Building Bazley's bound for ¹Σ⁺, ³Σ⁺ and ³Π in BBe⁷⁺ at R = 1.5 bohr

Two electrons move in the continuum around fixed nuclei: B and Be are a distance R apart, where R = 1.5. In atomic units Ĥ = h₁ + h₂ + 1/r₁₂, with h = −∇²/2 − 5/r_B − 4/r_Be. Energies omit the nuclear repulsion, 20/1.5 ≈ 13.333. The point group is C∞v, of whose rotations about the z axis only multiples of 45° are used to sort the states. In each of the sectors ¹Σ⁺ (totally symmetric), ³Σ⁺ and ³Π (transforming like x), the levels are E₀ ≤ E₁ ≤ …, with each multiplet counted once. Which configurations carry the lower bound on E₀?

Bounds are rounded outwards (lower ones down, upper ones up). Gaps and percentages come from the printed numbers.

The states of h below −1.83 are counted by the eigenvalues above 1 of its Birman–Schwinger kernel. Expanding that in 1300 Sturmians, with a bound on the rest, shows that eigenvalue number 32 is at most 0.975, so there are only 31: 11×σ + 6×π + 3×δ + φ. Gaussian orbitals |i⟩ approximate those, and 4×σ + 2×π more, marked °, allow for correlation. Bounds on their residuals prove h ≥ Σ eᵢ|i⟩⟨i| − 1.83(1 − P), where P projects on all 39. These are the main ones used below, with their radius about the centre of charge, their mean inverse distance from each kind of centre (which shows where they sit) and their e:

orbital | √⟨r²⟩ | ⟨1/r_B⟩ | ⟨1/r_Be⟩ | e
1σ | 0.740 | 4.99 | 0.67 | −15.205
2σ | 0.905 | 0.70 | 3.96 | −11.377
3σ | 0.857 | 1.37 | 1.26 | −6.312
1π | 1.09 | 1.18 | 0.80 | −5.798
4σ | 1.5 | 1.31 | 0.52 | −5.064
2π | 1.3 | 0.86 | 1.02 | −4.509
5σ | 1.7 | 0.56 | 1.10 | −4.275
3π | 2.2 | 0.62 | 0.51 | −3.070
4π | 1.9 | 0.64 | 0.66 | −2.768
8σ | 2.7 | 0.63 | 0.37 | −2.696
5π | 2.6 | 0.50 | 0.53 | −2.475
6π | 3.6 | 0.39 | 0.34 | −1.895
12σ° | 1.5 | 2.36 | 0.91 | −1.126
8π° | 1.5 | 2.16 | 0.72 | −0.870
13σ° | 1.8 | 1.09 | 1.81 | −0.631
14σ° | 1.4 | 2.55 | 2.64 | 0.061
15σ° | 1.5 | 2.54 | 2.69 | 0.416

Without repulsion a configuration has its bare energy, the sum of its e. A state with an electron outside P is only known to lie above −15.205 − 1.83 = −17.035, a ceiling on every bound from these orbitals. Bazley's projection restores part of the repulsion: by Cauchy–Schwarz, 1/r₁₂ is at least the operator that is (Q r₁₂ Q)⁻¹ on a set Q of configurations and 0 elsewhere, so that replacement lowers every level. A bound is set either by an eigenvalue of the matrix inside Q or by something left outside. Q starts from the lowest configuration. Each later step adds the lowest one outside if that holds the bound down, and otherwise the one that gains most at that step. The first few give a certificate: with their bare energies D on a diagonal and a rounded matrix M ≥ Q r₁₂ Q, completing squares in D + M⁻¹ − x leaves as many negative ones as there are eigenvalues below x. That is done with the exact M⁻¹ and shown rounded, without terms under 0.0005, and rounding M and x can leave it a little below the table's row for the same configurations. The conclusions use each table's last row, and not these short certificates.

¹Σ⁺ has 15·16/2 (σ⊗σ) + 8·9/2 (π⊗π) + 3·4/2 (δ⊗δ) + 1·2/2 (φ⊗φ) = 163 configurations. From above, 128 correlated Gaussians give −27.4126, which leaves 2.9974 to recover from bare (1σ)².

added to Q | its bare energy | bound set by | E₀ ≥ | recovered
(1σ)² | −15.205 − 15.205 = −30.410 | Q's matrix | −28.134 | 75.9%
1σ 4σ | −15.205 − 5.064 = −20.269 | Q's matrix | −28.091 | 77.4%
1σ 3σ | −15.205 − 6.312 = −21.517 | Q's matrix | −28.063 | 78.3%
1σ 14σ° | −15.205 + 0.061 = −15.144 | Q's matrix | −28.044 | 78.9%
1σ 15σ° | −15.205 + 0.416 = −14.789 | Q's matrix | −28.014 | 79.9%
1σ 12σ° | −15.205 − 1.126 = −16.331 | Q's matrix | −27.992 | 80.7%
1σ 8σ | −15.205 − 2.696 = −17.901 | Q's matrix | −27.964 | 81.6%
all 163 |  | Q's matrix | −27.739 | 89.1%

For the first three, with x = −28.067:

rows of M | rows of M⁻¹, to four decimals | diagonal of D + M⁻¹ − x
0.440  −0.100  0.086 | 2.3530  0.1981  −0.1806 | 0.0100
−0.100  1.106  −0.090 | 0.1981  0.9274  0.0650 | 8.7254
0.086  −0.090  1.022 | −0.1806  0.0650  0.9994 | 7.5494

The quadratic form is about 8.725(v₂ + 0.023v₁ + 0.007v₃)² + 7.549(v₃ − 0.024v₁)² + 0.0011v₁². Outside Q nothing is below 1σ 2σ at −26.582, so E₀ ≥ −28.067, against the table's −28.063.

³Σ⁺ has 15·14/2 (σ⊗σ) + 8·7/2 (π⊗π) + 3·2/2 (δ⊗δ) = 136 configurations. From above, 256 correlated Gaussians give −25.8644, which leaves 0.7176 to recover from bare 1σ 2σ.

added to Q | its bare energy | bound set by | E₀ ≥ | recovered
1σ 2σ | −15.205 − 11.377 = −26.582 | Q's matrix | −25.923 | 91.8%
1σ 3σ | −15.205 − 6.312 = −21.517 | Q's matrix | −25.915 | 92.9%
2σ 3σ | −11.377 − 6.312 = −17.689 | Q's matrix | −25.912 | 93.4%
1σ 5σ | −15.205 − 4.275 = −19.480 | Q's matrix | −25.908 | 93.9%
1σ 13σ° | −15.205 − 0.631 = −15.836 | Q's matrix | −25.906 | 94.2%
2σ 4σ | −11.377 − 5.064 = −16.441 | Q's matrix | −25.903 | 94.6%
2σ 12σ° | −11.377 − 1.126 = −12.503 | Q's matrix | −25.902 | 94.8%
all 136 |  | Q's matrix | −25.894 | 95.9%

For the first three, with x = −25.913:

rows of M | rows of M⁻¹, to four decimals | diagonal of D + M⁻¹ − x
1.518  −0.150  −0.108 | 0.6722  0.0931  0.0599 | 0.0032
−0.150  1.073  0.016 | 0.0931  0.9450  −0.0043 | 5.3410
−0.108  0.016  1.188 | 0.0599  −0.0043  0.8472 | 9.0712

The quadratic form is about 9.071(v₃ + 0.007v₁)² + 5.341(v₂ + 0.017v₁)² + 0.0012v₁². Outside Q nothing is below 1σ 4σ at −20.269, so E₀ ≥ −25.913, against the table's −25.912.

³Π has 15·8 (σ⊗π) + 8·3 (π⊗δ) + 3·1 (δ⊗φ) = 147 configurations. From above, 256 correlated Gaussians give −19.9824, which leaves 1.0206 to recover from bare 1σ 1π.

added to Q | its bare energy | bound set by | E₀ ≥ | recovered
1σ 1π | −15.205 − 5.798 = −21.003 | Q's matrix | −20.111 | 87.4%
1σ 3π | −15.205 − 3.070 = −18.275 | Q's matrix | −20.092 | 89.3%
1σ 2π | −15.205 − 4.509 = −19.714 | Q's matrix | −20.077 | 90.7%
1σ 8π° | −15.205 − 0.870 = −16.075 | Q's matrix | −20.071 | 91.3%
1σ 6π | −15.205 − 1.895 = −17.100 | Q's matrix | −20.064 | 92.0%
1σ 5π | −15.205 − 2.475 = −17.680 | Q's matrix | −20.059 | 92.5%
1π 4σ | −5.798 − 5.064 = −10.862 | Q's matrix | −20.054 | 93.0%
all 147 |  | Q's matrix | −20.027 | 95.6%

For the first three, with x = −20.078:

rows of M | rows of M⁻¹, to four decimals | diagonal of D + M⁻¹ − x
1.121  −0.247  −0.289 | 0.9600  0.1063  0.1727 | 0.0350
−0.247  2.071  0.098 | 0.1063  0.4961  −0.0116 | 2.2991
−0.289  0.098  1.546 | 0.1727  −0.0116  0.6799 | 1.0439

The quadratic form is about 2.299(v₂ + 0.046v₁ − 0.005v₃)² + 1.044(v₃ + 0.166v₁)² + 0.0013v₁². Outside Q nothing is below 1σ 4π at −17.973, so E₀ ≥ −20.078, against the table's −20.077.

Taking out of the full Q every configuration with an orbital of one symmetry lowers the bounds by:

orbitals | ¹Σ⁺ | ³Σ⁺ | ³Π
σ | 2.671 (to bare (1σ)²) | 0.688 (to bare 1σ 2σ) | 0.976 (to bare 1σ 1π)
π | 0.058 | 0.001 | 0.976 (to bare 1σ 1π)
δ | under 0.001 | under 0.001 | 0.003
φ | under 0.001 | unused | under 0.001

The full bounds took 19 s. In the vector that attains each (uncertified), the slack comes from the projected repulsion and from replacing h by e. Those two parts reach from the unrounded bound up to that vector's own true energy, and so need not add up to the gap to the Gaussians' upper bound. That gap is also given relative to the ionization energy (the ion's ground energy, from a separate trial function, less this level's upper bound: −15.180 + 27.412 = 12.232 for ¹Σ⁺, −15.180 + 25.864 = 10.684 for ³Σ⁺, −15.180 + 19.982 = 4.802 for ³Π).

sector | leading weights | true − projected repulsion | ⟨h₁ + h₂⟩ − bare | gap
¹Σ⁺ | (1σ)² 0.990, 1σ 2σ 0.0036, 1σ 3σ 0.0018 | 2.8722 − 2.5802 = 0.2920 | 0.0601 | 0.3264 (2.7%)
³Σ⁺ | 1σ 2σ 0.999, 1σ 3σ 0.00033 | 0.6865 − 0.6852 = 0.0013 | 0.0288 | 0.0296 (0.28%)
³Π | 1σ 1π 0.952, 1σ 2π 0.041, 1σ 3π 0.0041 | 0.9214 − 0.9023 = 0.0191 | 0.0303 | 0.0446 (0.93%)